Lower bounds from spin-reflection positivity for a 12-site piece of the triangular lattice in the attractive Hubbard model

The sites, with one orbital each, lie on a triangular grid:

   1       2   3   4
 5   6       7   8
       9  10
    11  12

The 17 nearest-neighbour bonds are 2–3–4, 5–6, 7–8, 9–10, 11–12, 1–5, 1–6, 2–7, 3–7, 3–8, 4–8, 6–9, 7–10, 9–11, 9–12 and 10–12. The Hamiltonian is H = −Σ tᵢⱼhᵢⱼ + U Σ nᵢ↑nᵢ↓, where hᵢⱼ = Σσ (c†ᵢσ cⱼσ + h.c.) hops along a bond. The hopping tᵢⱼ is 0.5 on 7–8, and 1 on the other bonds, with U = −8.

E(N) is the lowest energy of this finite lattice model with N electrons. We certify E(8) and its even neighbours.

Bounds are rounded outwards (lower ones down, upper ones up), unless marked ≈. Differences and percentages come from the printed numbers, and errors marked < are rounded up.

Every multiplet of 8 electrons has a state with four of each spin. Its amplitudes form a 495×495 matrix W, indexed by the up and down occupations a and b. H acts as L(W) = TW + WT + D∘W, where T is the one-body operator for four spinless fermions, ∘ multiplies entries and D(a, b) = −8a·b. So D is minus a Gram matrix.

Replacing a Hermitian W by |W| can't raise that term and changes no other, so some lowest state has W₀ ⪰ 0 (Lieb). If W ≻ 0 and L(W) ⪰ eW, then E(8) tr(W₀W) = tr(W₀L(W)) ≥ e tr(W₀W). This matrix form of Barta's bound needs only 495×495 factorizations for 245,025 amplitudes. The one-electron levels are −2.971, −2.631, −1.926, −0.904, −0.112, 0.425, 0.808, 1, 1.165, 1.474, 1.611 and 2.062. W = 1 has L(W) = 2T − 32, so the lowest four give e ≈ 2×(−8.432) − 32 = −48.864. The best determinant found gives −35.30024 and a converged Lanczos vector −37.03745. Errors below are measured from the latter, as shares of the correlation energy between the two, 1.73721.

The matrix exp(−βT) is a number-projected BCS state, and multiplying its entries by exp(−gD), a Gutzwiller factor, keeps it positive. With tr W² = 1 and δ = 10⁻⁷ added to the diagonal, the largest e and the Rayleigh quotient bracket E(8) (a dash is below −100):

β | g = 0 | g = 0.05 | g = 0.1 | g = 0.2 | g = 0.3
0.1 | [−43.2, −34.5] | [−44.8, −33.8] | [−46.0, −33.3] | [−48, −32.6] | [−49, −32.2]
0.2 | [−39.2, −35.8] | [−41.6, −35.2] | [−43.5, −34.4] | [−46.2, −33.2] | [−48, −32.5]
0.3 | [−47.1, −36.08] | [−39.1, −36.0] | [−41.5, −35.2] | [−45.0, −33.7] | [−47.0, −32.8]
0.5 | [−95, −34.6] | [−44.4, −36.28] | [−38.5, −36.30] | [−43.0, −34.6] | [−45.9, −33.3]
1 | [–, −30.5] | [−69, −34.5] | [−44.1, −36.49] | [−40.6, −35.9] | [−44.3, −34.1]
2 | [–, −28.3] | [−86, −32.9] | [−54, −35.7] | [−44.2, −36.31] | [−44.2, −34.5]

The best lower bound here, at β = 0.5 and g = 0.1, errs by 84%, and the best upper bound, at β = 1 and g = 0.1, by 32%. Lanczos vectors grown from W = 1 needn't be positive, so δ is tuned for their lower bounds.

steps | least eigenvalue of W | δ | E(8) ≥ | error | E(8) ≤ | error
4 | −6×10⁻⁶ | 0.03 | −38.82 | 103% | −36.205 | 48%
8 | −0.02 | 0.1 | −41.44 | 253% | −36.835 | 12%
12 | −0.009 | 0.1 | −43.78 | 388% | −36.983 | 3.1%
16 | −0.01 | 0.1 | −44.83 | 449% | −37.021 | 0.95%
24 | −0.002 | 0.1 | −44.98 | 457% | −37.0356 | 0.11%
32 | −4×10⁻⁴ | 0.01 | −42.90 | 337% | −37.03737 | 0.0046%
48 | −7×10⁻⁶ | 10⁻⁴ | −38.78 | 100% | −37.03745 | <0.0006%

After 125 Lanczos steps, W's eigenvalues begin 0.500, 0.274, 0.255, 0.243 and 0.223, and one of the 495 is below 10⁻⁷. With δ = 10⁻¹⁰ it proves −37.03750 ≤ E(8) ≤ −37.03745, in 1.8 s. Other sectors go the same way.

N | size of W | free electrons | E(N) ≥ | E(N) ≤ | E(N) − E(N − 2)
2 | 12 | −5.942 | −9.7620 | −9.7618 | –
4 | 66 | −11.204 | −19.4266 | −19.4265 | [−9.6648, −9.6645]
6 | 220 | −15.056 | −28.5560 | −28.5559 | [−9.1295, −9.1293]
8 | 495 | −16.864 | −37.0375 | −37.0374 | [−8.4816, −8.4814]
10 | 792 | −17.088 | −45.1073 | −45.1072 | [−8.0699, −8.0697]
12 | 924 | −16.238 | −52.8302 | −52.8301 | [−7.7230, −7.7228]

So at N = 8 the next pair costs 0.4115 to 0.4119 more than the last, against 1.584 for free electrons.